Bounds on the pair-binding energy of an 11-site piece of the triangular lattice in the attractive Hubbard model

The sites, with one orbital each, lie on a triangular grid:

   1               2
 3   4   5   6   7
       8       9
        10  11

The 14 nearest-neighbour bonds are 3–4–5–6–7, 10–11, 1–3, 1–4, 2–7, 4–8, 5–8, 6–9, 7–9, 8–10 and 9–11. The Hamiltonian is H = −t Σ hᵢⱼ + U Σ nᵢ↑nᵢ↓, where hᵢⱼ = Σσ (c†ᵢσ cⱼσ + h.c.) hops along a bond. Here t = 1 and U = −1, so energies are in units of t.

E(N) is the lowest energy of this finite lattice model with N electrons and any spin. We bound Δ = E(10) + E(8) − 2E(9).

Bounds are rounded outwards (lower ones down, upper ones up). Differences and percentages come from the printed numbers.

The one-electron levels are −2.8130, −2.2678, −1.3766, −1, −0.4268, 0.6747, 0.8400, 1, 1.5651, 1.8045 and 2, so nine free electrons leave an open shell, with one in the orbital at −0.4268. Site by site, the frontier orbital is (0.03, −0.75, 0.03, −0.02, 0.16, 0.32, −0.32, −0.23, 0.29, −0.24, 0.13) at −0.4268.

energy | N = 8 | N = 9 | N = 10 | second difference
free electrons | −14.9148 | −15.3416 | −15.7684 | 0.0000
least interaction energy | −4 | −4 | −5 | −1
best determinant found (upper bounds) | −16.477 | −17.127 | −18.114 | −0.337
Lanczos vector (upper bounds) | −16.615 | −17.266 | −18.273 | −0.356

The Lanczos vectors have spins 0, 1/2 and 0. To prove Δ < 0, a lower bound on E(9) must exceed the mean of its neighbours' upper bounds, −17.444. For each N we minimize ⟨H⟩ over moments for which ⟨A†B⟩ is a positive semidefinite matrix and ⟨A†(Σnᵢ − N)⟩ = 0, averaging over the symmetry (1↔3), and verify the dual solution in interval arithmetic. For N = 9 every multiplet has a member with total Sᶻ = ½, so that is fixed too. Rung 0 draws A and B from 1, cᵢσ, nᵢ, nᵢ↑nᵢ↓, cᵢ↑cᵢ↓ and the spins Sᵢ, and each later rung adds a family, all together with adjoints, spin-rotated images and i ↔ j.

rung | added | most moments | seconds | E(8) ≥ | E(9) ≥ | E(10) ≥ | Δ ≥ | Δ ≤
0 | – | 625 | 0.3 | −18.915 | −19.342 | −20.769 | −5.152 | 3.796
1 | nᵢ↓cᵢ↑ on the 11 sites | 899 | 0.5 | −16.732 | −17.415 | −18.375 | −0.575 | −0.058
2 | c†ⱼ↓cᵢ↑cᵢ↓ on the 14 bonds | 2212 | 8.0 | −16.705 | −17.360 | −18.356 | −0.529 | −0.168
3 | nᵢcⱼ↑ on the 14 bonds | 4353 | 33 | −16.650 | −17.307 | −18.310 | −0.428 | −0.274

Rung 1 is the first to prove Δ < 0, so no chemical potential makes N = 9 the ground state. Moving one electron between two separate copies that hold 9 each lowers their total energy by 0.274 to 0.428. The last brackets on the three energies are 0.035, 0.041 and 0.037 wide, which makes that on Δ 0.154 wide, or 43% of the trial states' |Δ|.

Rung 2 gives these bounds when it is told less about the sector. With only the mean number fixed, it admits an equal mixture of 8 and 10 electrons, so no list of operators could prove Δ < 0.

rung 2 with | E(8) ≥ | E(9) ≥ | E(10) ≥ | Δ ≥ | Δ ≤
no condition on Sᶻ | −16.705 | −17.607 | −18.356 | −0.529 | 0.326
only ⟨Σnᵢ⟩ = N | −16.705 | −17.607 | −18.356 | −0.529 | 0.326

These are some of the last rung's uncertified moments, with the symmetry-averaged trial states' in brackets.

moment | N = 8 | N = 9 | N = 10
⟨n₁⟩ | 0.769 (0.774) | 0.767 (0.772) | 0.772 (0.773)
⟨n₂⟩ | 0.151 (0.134) | 0.685 (0.668) | 1.385 (1.403)
⟨n₄⟩ | 0.727 (0.724) | 0.727 (0.723) | 0.725 (0.723)
⟨n₅⟩ | 0.869 (0.876) | 0.911 (0.917) | 0.914 (0.912)
⟨n₆⟩ | 0.690 (0.688) | 0.761 (0.760) | 0.875 (0.876)
⟨n₇⟩ | 0.699 (0.695) | 0.863 (0.863) | 0.847 (0.839)
⟨n₈⟩ | 0.798 (0.798) | 0.843 (0.843) | 0.889 (0.887)
Σ⟨nᵢ↑nᵢ↓⟩ | 1.909 (1.850) | 2.161 (2.082) | 2.744 (2.681)

Around other electron numbers, rung 2 gives:

N | E(N) ≥ | E(N) ≤ | Δ ≥ | trial Δ | Δ ≤
5 | −12.270 | −12.202 | – | – | –
6 | −14.060 | −13.927 | 0.304 | 0.481 | 0.747
7 | −15.280 | −15.171 | −0.423 | −0.200 | 0.018
8 | −16.705 | −16.615 | 0.590 | 0.793 | 0.973
9 | −17.360 | −17.266 | −0.529 | −0.356 | −0.168
10 | −18.356 | −18.273 | 0.976 | 1.210 | 1.376
11 | −18.210 | −18.070 | −0.539 | −0.198 | 0.082
12 | −18.323 | −18.065 | −0.058 | 0.342 | 0.858
13 | −17.978 | −17.718 | – | – | –